A Delsarte–Yudin test of 3 mutually unbiased real bases in dimension 4 as a ground state of 1/(r² + 2) on ℝP³

N = 12 undirected axes in ℝ⁴ act as classical particles. Two at an angle θ have the distance r = sin θ. (As unit quaternions they are orientations of a rigid body, and θ is half the rotation angle.) The energy E sums 1/(r² + 2) over all 66 pairs, and E₀ is its minimum. The candidate is all 3 mutually unbiased bases that are known to exist here.

Bounds are rounded outwards (lower ones down, upper ones up).

A vector is orthogonal to the 3 others of its basis, and has squared overlap 1/4 with the 8 in other bases.

With t = cos²θ, a pair has f(t) = 1/(3 − t). The zonal polynomials of ℝP³ are P₁ = (4t − 1)/3, P₂ = (16t² − 12t + 1)/5, P₃ = (64t³ − 80t² + 24t − 1)/7, … Decimals are calculated from unrounded values, and then rounded.
t | partners n | f | P₁ | P₂ | P₃
0 | 3 | 1/3 | −1/3 | 1/5 | −1/7
1/4 | 8 | 4/11 | 0 | −1/5 | 1/7
So E/N = ½ Σ n f = 43/22. The candidate's structure factors S_k = 1 + Σ n P_k are S₁ = 0, S₂ = 0, S₃ = 12/7, so it's a 2-design. Any configuration's S_k are sums of squares, and for h = Σ c_k P_k,
2E/N = 12c₀ − h(1) + Σ n (f − h) + Σ_(k≥1) c_k S_k.
A bound needs h ≤ f and c₁, c₂, … ≥ 0.

Equality needs h to touch f at each of the candidate's values of t, tangentially except at 0. That takes degree 2, which the design's strength covers. The divided differences of f at 0, 1/4, 1/4 are
order 0: 1/3, 4/11, 4/11
order 1: 4/33, 16/121
order 2: 16/363
Newton's products expand as
t = 1/4 + (3/4) P₁
t(t − 1/4) = 1/16 + (3/8) P₁ + (5/16) P₂
So h = 133/363 + (13/121) P₁ + (5/363) P₂. The slack f − h = (16/363)t(t − 1/4)²/(3 − t) is nonnegative on [0, 1).

Hence E₀/N ≥ (12c₀ − h(1))/2 = (12 × 133/363 − 59/121)/2. Both slack sums vanish exactly on the candidate, so it is a ground state, and 1.9545454 ≤ E₀/N ≤ 1.9545455. Newton's products have no negative coefficient on P₁, P₂, …, so the proof works for every f with nonnegative derivatives: the candidate is universally optimal in Cohn and Kumar's sense.

Lower degrees give 1.9516 (degree 1, contacts at 0.182).